Weighted Anderson clusters for a spin-(½, ½, 1, 1, ½) Heisenberg branched chain with five sites and two pendant spins per cell

Each cell n ∈ ℤ has spins aₙ, bₙ, cₙ, dₙ and fₙ of lengths ½, ½, 1, 1 and ½ (ħ = 1), and

H = Σₙ [aₙ·bₙ + bₙ·cₙ + bₙ·dₙ + fₙ·bₙ₊₁ + dₙ·fₙ].

Bound the ground-state energy per cell, e, by sharing each coupling among its copies in a finite cluster, equally and then optimally.

Gaps and percentage ranges come from the printed, rounded bounds, and the ranges are rounded outwards (lower ends down, upper ends up).

If the translates of K add up to H, then e is at least K's lowest level. All bounds are verified and rounded outwards. On the consecutive sites a₁, b₁, c₁, d₁, f₁, a₂, b₂ (written a₁…b₂), equal shares give

K = (1/2) (a₁·b₁ + a₂·b₂) + b₁·c₁ + b₁·d₁ + f₁·b₂ + d₁·f₁.

The sectors of K begin at −2.834 for total spin ½ (19 multiplets), −3.047 for 3/2 (24), −2.706 for 5/2 (16), −0.838 for 7/2 (6) and 2 for 9/2 (1). So e ≥ −3.047.

The lowest multiplet has ⟨a₁·b₁⟩ = −0.24 and ⟨a₂·b₂⟩ = −0.62. To first order, moving part of a positive coupling to a copy with a higher mean raises the level. Optimizing and rounding gives

K = a₁·b₁ + b₁·c₁ + b₁·d₁ + f₁·b₂ + d₁·f₁.

The sectors of K begin at −2.625 for total spin ½, −2.9481 for 3/2, −2.9481 for 5/2, −1.078 for 7/2 and 2 for 9/2. So e ≥ −2.949. These shares leave a₂ out altogether. This cluster's −2.948 in the table below uses the shares before rounding.

Matrix-product states of bond dimension χ give e ≤ −2.782 (χ = 2), −2.802 (χ = 4), −2.810 (χ = 8), −2.812 (χ = 16) and −2.813 (χ = 32 to 48). For 10 of the 25 clusters tried, picked by their results, the table has the lower bound with equal shares, that level's total spin, and the bound with optimized shares. A gap is the distance to −2.813 as a fraction of |e| ≈ 2.813.

cluster | spins | states | equal shares | total spin | gap | optimized | gap | time
d₁…d₂ | 6 | 216 | −2.899 | 3/2 | 3.1% | −2.899 | 3.1% | 0.01 s
a₁…b₂ | 7 | 288 | −3.047 | 3/2 | 8.3% | −2.948 | 4.8% | 0.04 s
f₁…a₃ | 7 | 288 | −2.910 | degenerate | 3.4% | −2.910 | 3.4% | 0.01 s
b₁…c₂ | 7 | 432 | −3.152 | 0 | 12% | −3.152 | 12% | 0.04 s
d₁…f₂ | 7 | 432 | −2.856 | 1 | 1.5% | −2.856 | 1.5% | 0.04 s
c₁…d₂ | 7 | 648 | −2.899 | degenerate | 3.1% | −2.899 | 3.1% | 0.02 s
d₁…a₃ | 8 | 864 | −2.856 | degenerate | 1.5% | −2.856 | 1.5% | 0.04 s
d₁…b₃ | 9 | 1728 | −3.030 | 1 | 7.7% | −2.841 | 1.0% | 0.1 s
d₁…c₃ | 10 | 5184 | −2.980 | 0 | 5.9% | −2.841 | 1.0% | 0.4 s
d₁…d₃ | 11 | 15552 | −2.860 | 1 | 1.7% | −2.840 | 0.96% | 2 s

So −2.840 ≤ e ≤ −2.813. The lower bound comes from the row d₁…d₃, whose shares are listed below. The cluster b₁…c₂, which cuts a₁·b₁, f₀·b₁ on the left and b₂·d₂ on the right, leaves an optimized gap of 0.339, which is 7.9 times the 0.043 of d₁…f₂, which cuts b₁·d₁ on the left and f₂·b₃ on the right. On d₁…b₃ optimizing gains 0.189. With the rest kept equal, reweighting aₙ·bₙ alone recovers 70% of the unrounded gain; fₙ·bₙ₊₁ alone, 2%; dₙ·fₙ alone, 9% (separate gains need not add up).

On d₁…d₃, the rounded shares below, listed from left to right, prove e ≥ −2.840. At the optimum, some state of the lowest level gives all copies of a term one mean. The means are uncertified.

term | copies' means at equal shares | new shares | common mean at the optimum | trial state
aₙ·bₙ | −0.35, −0.34 | 0.96, 0.04 | −0.347 | −0.349
bₙ·cₙ | −0.70, −0.69 | 0.96, 0.04 | −0.693 | −0.699
bₙ·dₙ | −0.62, −0.69 | 0.96, 0.04 | −0.631 | −0.618
fₙ·bₙ₊₁ | −0.21, −0.22 | 0.7, 0.3 | −0.238 | −0.218
dₙ·fₙ | −0.97, −0.93 | 0.28, 0.72 | −0.930 | −0.930

The classical energy is −2, so fluctuations deepen it by 40.6 to 42.0%. Linear spin-wave theory gives −2.7427, above [−2.840, −2.813].

With coupling J on dₙ·fₙ, the cluster a₁…b₂ has these rounded best shares. The upper bounds use χ ≤ 16.

J | equal-share bound | shares of aₙ·bₙ | e ≥ | e ≤
0.25 | −2.500 | 0.7, 0.3 | −2.488 | −2.162
0.5 | −2.650 | 0.75, 0.25 | −2.609 | −2.363
1.5 | −3.500 | 1, 0 | −3.372 | −3.285
2 | −3.974 | 1, 0 | −3.831 | −3.768